A particle in a polyiamond of 42 triangles

·· ·· ·· ▲A ·· ▲B ·· ▲C ·· ··
·· ▼D ▲E ▼F ▲G ▼H ▲I ▼J ▲K ▼L
▼M ▲N ▼O ▲P ▼Q ▲R ▼S ▲T ▼U ··
▲V ▼W ▲X ▼Y ▲Z ▼a ▲b ▼c ▲d ▼e
▼f ·· ▼g ▲h ▼i ▲j ▼k ▲l ▼m ··
·· ·· ▲n ▼o ▲p ·· ·· ·· ·· ··

These equilateral triangles of side 1 are joined along their common edges. Bound the lowest eigenvalue λ₁ of the continuum −∇² with hard walls. Where is the particle?

Bounds are rounded outwards (lower ones down, upper ones up), and the tabulated levels μ are rounded down. Gaps come from the printed bounds.

The area is 21√3/2, so Faber–Krahn gives λ₁ ≥ 0.9990. Along the three lattice directions, chord lengths ℓ are at most (6, 5, 5) in R and a; (6, 5, 4) in I, S and Z; (5, 5, 4) in F, G, Q and b. Each chord costs at least π²/ℓ², |∇ψ|² is 2/3 of the three squared derivatives' sum, and no triangle, listed or not, has a smaller Σ1/ℓ² than the first, so λ₁ ≥ (2π²/3)(1/36 + 1/25 + 1/25) ≥ 0.7091.

Crouzeix–Raviart functions are linear on each triangle and match only at edge midpoints. Their lowest level μ obeys μu = 16u − 4s, where s sums u over the other edges of an edge's two triangles. By Collatz–Wielandt, the largest s/u for any positive u on the 50 inner edges bounds μ from below:

edge | u | s | s/u ≤
AF | 28 | 44 + 57 = 101 | 3.608
BH | 31 | 60 + 55 = 115 | 3.710
CJ | 20 | 46 + 28 = 74 | 3.700
DE | 26 | 44 + 53 = 97 | 3.731
EF | 44 | 28 + 26 + 53 + 57 = 164 | 3.728
EO | 53 | 26 + 44 + 52 + 75 = 197 | 3.717
FG | 57 | 28 + 44 + 60 + 80 = 212 | 3.720
GH | 60 | 31 + 57 + 80 + 55 = 223 | 3.717
GQ | 80 | 57 + 60 + 89 + 93 = 299 | 3.738
HI | 55 | 31 + 60 + 46 + 68 = 205 | 3.728
IJ | 46 | 20 + 55 + 68 + 28 = 171 | 3.718
IS | 68 | 55 + 46 + 86 + 67 = 254 | 3.736
JK | 28 | 20 + 46 + 14 + 22 = 102 | 3.643
KL | 14 | 28 + 22 = 50 | 3.572
KU | 22 | 28 + 14 + 39 = 81 | 3.682
MN | 25 | 52 + 40 = 92 | 3.680
NO | 52 | 53 + 25 + 40 + 75 = 193 | 3.712
NW | 40 | 25 + 52 + 25 + 46 = 148 | 3.700
OP | 75 | 53 + 52 + 89 + 84 = 278 | 3.707
PQ | 89 | 80 + 75 + 84 + 93 = 332 | 3.731
PY | 84 | 75 + 89 + 67 + 81 = 312 | 3.715
QR | 93 | 80 + 89 + 86 + 92 = 347 | 3.732
RS | 86 | 68 + 93 + 92 + 67 = 320 | 3.721
Ra | 92 | 93 + 86 + 85 + 78 = 342 | 3.718
ST | 67 | 68 + 86 + 39 + 56 = 249 | 3.717
TU | 39 | 22 + 67 + 56 = 145 | 3.718
Tc | 56 | 67 + 39 + 61 + 41 = 208 | 3.715
VW | 25 | 40 + 7 + 46 = 93 | 3.720
Vf | 7 | 25 | 3.572
WX | 46 | 40 + 25 + 67 + 38 = 170 | 3.696
XY | 67 | 84 + 46 + 38 + 81 = 249 | 3.717
Xg | 38 | 46 + 67 + 28 = 141 | 3.711
YZ | 81 | 84 + 67 + 85 + 66 = 302 | 3.729
Za | 85 | 92 + 81 + 66 + 78 = 317 | 3.730
Zi | 66 | 81 + 85 + 42 + 38 = 246 | 3.728
ab | 78 | 92 + 85 + 61 + 53 = 291 | 3.731
bc | 61 | 56 + 78 + 53 + 41 = 228 | 3.738
bk | 53 | 78 + 61 + 32 + 27 = 198 | 3.736
cd | 41 | 56 + 61 + 17 + 19 = 153 | 3.732
de | 17 | 41 + 19 = 60 | 3.530
dm | 19 | 41 + 17 + 13 = 71 | 3.737
gh | 28 | 38 + 42 + 24 = 104 | 3.715
hi | 42 | 66 + 28 + 24 + 38 = 156 | 3.715
ho | 24 | 28 + 42 + 9 + 9 = 88 | 3.667
ij | 38 | 66 + 42 + 32 = 140 | 3.685
jk | 32 | 53 + 38 + 27 = 118 | 3.688
kl | 27 | 53 + 32 + 13 = 98 | 3.630
lm | 13 | 19 + 27 = 46 | 3.539
no | 9 | 24 + 9 = 33 | 3.667
op | 9 | 24 + 9 = 33 | 3.667

So μ ≥ 16 − 4×228/61 = 64/61, from bc. Liu's bound 1/λ₁ ≤ 1/μ + (0.1893h)² allows for what such functions miss on triangles of side h. With h = 1 it gives λ₁ ≥ 1.011. From above, take a continuous piecewise linear ψ with these values on the lattice with h = 1/2, where dots lie on the wall:

                 ·       ·       ·
               ·   ·   ·   ·   ·   ·
     ·   ·   ·   2   ·   3   ·   2   ·   ·   ·
       ·   2   6   8   9   8   6   4   1   ·
 ·   ·   ·   7  12  14  14  12   8   4   ·
   ·   2   7  13  17  18  17  12   6   ·
     ·   5  11  16  19  19  16  10   ·   ·   ·
   ·   2   7  12  16  18  16  12   6   2   ·
 ·   0   ·   6  11  13  13  11   7   3   ·
   ·   ·   ·   5   7   7   7   5   3   ·
     ·       ·   2   ·   ·   ·   ·   ·
           ·   1   1   ·
         ·   ·   ·   ·   ·

With Σψ² = 6015 and Σψψ′ = 16462 over neighbouring pairs, λ₁ ≤ 32(18045 − 16462)/(18045 + 16462) ≤ 1.468. On finer meshes, the same two methods give:

h | edges | μ | lower | upper | gap/upper | time
1/2 | 226 | 1.254 | 1.240 | 1.456 | 15% | 20 ms
1/4 | 956 | 1.306 | 1.302 | 1.387 | 6.1% | 30 ms
1/8 | 3928 | 1.328 | 1.327 | 1.361 | 2.5% | 0.1 s
1/16 | 15920 | 1.337 | 1.336 | 1.351 | 1.1% | 1.3 s (also bounding λ₂ to λ₅)

Given λ₂ ≥ 3.11 from the last mesh, Lehmann–Goerisch with 4137 quartic functions narrows this to 1.343771 ≤ λ₁ ≤ 1.343829.

From the largest down, the probabilities in the best trial state, and in brackets those of the Crouzeix–Raviart eigenvector at h = 1 (both uncertified), are R 10.2% (9.0%), a 9.6% (8.0%), Q 8.8% (8.4%), Z 7.9% (6.5%), P 7.7% (7.4%), Y 7.3% (6.4%), S 6.3% (6.0%), b 5.5% (4.6%), G 4.0% (4.8%), T 3.2% (3.3%), O 3.2% (3.9%), c 3.1% (3.1%) and the other 30 together 23.2% (28.6%).